Bounds on the magnetization curve of the spin-1/2 Heisenberg antiferromagnet on a bond-depleted kagome lattice, J = (1, 1, 3/4)

Spins 1/2 sit on an infinite kagome lattice with 1/6 of its bonds removed. Its 2D cell has six sites (A1, A2, B1, B2, C1, C2), and B2(1,0) is B2 shifted by (1,0) cells. Each cell's ten bonds form three symmetry classes:
class 1, J₁ = 1: A1–B1, A1–B2, A2–B1, A2–B2(1,0) (making chains)
class 2, J₂ = 1: A1–C1, A1–C2, A2–C1(1,1), A2–C2(0,1) (making chains)
class 3, J₃ = 3/4: B1–B2, B1–B2(1,0) (making chains)
H = Σ J Sᵢ·Sⱼ − h Σ Sᶻᵢ counts each bond once, with ħ = 1. Bound the ground-state energy per site e at every h ≥ 0, and the field h* at which all spins become polarized.

Decimal bounds and ranges are rounded outwards (lower ends down, upper ends up), the cone's coefficient of sin²θ up and its highest h down. Gaps and the trial energy's size come from the rounded bounds.

Let c₁, c₂, c₃ be the mean of ⟨S·S⟩ over each class, and m that of ⟨Sᶻ⟩, which by site letter is m = (1/3)m(A) + (1/3)m(B) + (1/3)m(C). Then e = (2/3)c₁ + (2/3)c₂ + (1/4)c₃ − hm. A piece with total spin T has Tᶻ ≤ T, so any rising line under its levels, plotted against T, is an operator inequality in Tᶻ. Averaged over the piece's symmetry copies, it holds for these means in any state. S₁, S₂, … are a piece's spins as listed, and a sum of spins shares its letter with its quantum number.

The bond A1–B1 has levels −3/4, 1/4 at T = 0, 1, so c₁ ≥ max[−3/4, m(A) + m(B) − 3/4].
The bond A1–C1 likewise gives c₂ ≥ max[−3/4, m(A) + m(C) − 3/4].
The bond B1–B2 likewise gives c₃ ≥ max[−3/4, 2m(B) − 3/4].
(a) On the 5-site piece {A1, C1, C2, B1, B2}, K = S₄+S₅, L = S₂+S₃+K and T = S₁+L give 2S₁·L + S₄·S₅ = T(T+1) − L(L+1) + (1/2)K(K+1) − 3/2. Its lowest level for each T is −11/4, −11/4, 9/4 at T = 1/2, 3/2, 5/2, and Tᶻ averages to m(A) + 2m(B) + 2m(C). So
  4c₁ + 4c₂ + c₃ ≥ max[−11/4, 5m(A) + 10m(B) + 10m(C) − 41/4].
(b) On the triangle {A1, B1, B2}, T = S₁+S₂+S₃ gives S₁·S₂ + S₁·S₃ + S₂·S₃ = (1/2)T(T+1) − 9/8. Its lowest level for each T is −3/4, 3/4 at T = 1/2, 3/2, and Tᶻ averages to m(A) + 2m(B). So
  2c₁ + c₃ ≥ max[−3/4, (3/2)m(A) + 3m(B) − 3/2].
(c) On the two-arm star {A1, C1, C2}, K = S₂+S₃ and T = S₁+K give S₁·K = (1/2)T(T+1) − (1/2)K(K+1) − 3/8. Its lowest level for each T is −1, 1/2 at T = 1/2, 3/2, and Tᶻ averages to m(A) + 2m(C). So
  2c₂ ≥ max[−1, (3/2)m(A) + 3m(C) − 7/4].

Minimizing e under these, with c₁ ≤ 1/4, c₂ ≤ 1/4, c₃ ≤ 1/4, |m(A)| ≤ 1/2, |m(B)| ≤ 1/2 and |m(C)| ≤ 1/2, gives a broken line:
h | optimal c₁, c₂, c₃ | optimal m(A), m(B), m(C) | e ≥
0 to 1/3 | 0, −1/2, −3/4 | 1/2, 0, −1/4 | −25/48 − (1/12)h
1/3 to 3/2 | −3/14, −11/28, −9/28 | 1/14, 3/14, 2/7 | −163/336 − (4/21)h
3/2 to 3 | −1/2, −1/4, 1/4 | −1/6, 1/3, 1/2 | −7/16 − (2/9)h
above 3 | 1/4, 1/4, 1/4 | 1/2, 1/2, 1/2 | 19/48 − (1/2)h
As e is concave in h, and its slope is at least −1/2, only the corners need proof, each by a positive combination of the inequalities:
  h = 0: e = (1/12)c₃ + (1/6)(4c₁ + 4c₂ + c₃) ≥ −1/16 − 11/24 = −25/48
  h = 1/3: e = (1/9)(c₂ − m(A) − m(C)) + (1/18)(c₃ − 2m(B)) + (5/36)(4c₁ + 4c₂ + c₃) + (1/18)(2c₁ + c₃) ≥ −1/12 − 1/24 − 55/144 − 1/24 = −79/144
  h = 3/2: e = (1/12)(4c₁ + 4c₂ + c₃) + (1/12)(4c₁ + 2c₃ − 3m(A) − 6m(B)) + (1/12)(4c₂ − 3m(A) − 6m(C)) ≥ −11/48 − 1/4 − 7/24 = −37/48
  h = 3: e = (1/12)(−c₃) + (1/6)(4c₁ + 2c₃ − 3m(A) − 6m(B)) + (1/6)(4c₂ − 3m(A) − 6m(C)) ≥ −1/48 − 1/2 − 7/12 = −53/48

Trial states give upper bounds. In the cone state the spins have azimuth 0° at A1, 0° at A2, 135° at B1, 225° at B2, 180° at C1, 180° at C2 in every cell, and one polar angle θ. So e ≤ −0.2845 sin²θ + (19/48) cos²θ − (1/2)h cos θ, which is least at cos θ ≈ 0.3675 h, up to 1.
State 1 has A1 and A2 down and the rest up: c₁ = −1/4, c₂ = −1/4, c₃ = 1/4 and m = 1/6, so e ≤ −13/48 − (1/6)h.
State 2 has all spins up: c₁ = 1/4, c₂ = 1/4, c₃ = 1/4 and m = 1/2, so e ≤ 19/48 − (1/2)h.

The pieces are added one at a time below. Gaps are relative to 0.284, the size of the trial energy at h = 0. The last column is what the inequalities allow once e is at most the trial energy, before that is rounded.
h | e ≥ from bonds | with (a) | with (b) | with (c) | e ≤ | gap | m over its saturated value
0 | −1.188 | −0.521 | −0.521 | −0.521 | −0.284 (cone) | 83% | ≤ 0.55
0.5 | −1.188 | −0.646 | −0.588 | −0.581 | −0.354 (state 1) | 80% | ≤ 0.60
1 | −1.188 | −0.771 | −0.705 | −0.676 | −0.437 (state 1) | 84% | ≤ 0.67
1.5 | −1.188 | −0.896 | −0.821 | −0.771 | −0.520 (state 1) | 88% | ≤ 0.78
2 | −1.271 | −1.021 | −0.938 | −0.882 | −0.651 (cone) | 81% | 0.13 to 0.91
2.5 | −1.355 | −1.155 | −1.063 | −0.994 | −0.858 (cone) | 48% | 0.28 to 0.99

Above h = 3 the lower bound equals the polarized state's energy, so h* ≤ 3. The cone is lower than that state up to h = 2.721. Small tilts εu, with u = 2, 2, −1, −1, −1, −1 on A1, A2, B1, B2, C1, C2, do better. As Σ(uᵢ − uⱼ)² is 36, 36 and 0 by class, they change a cell's energy by ε²/2 times hΣSᵢuᵢ² − ΣJSᵢSⱼ(uᵢ − uⱼ)² = 6h − 18, which is negative for h < 3. So h* = 3 exactly.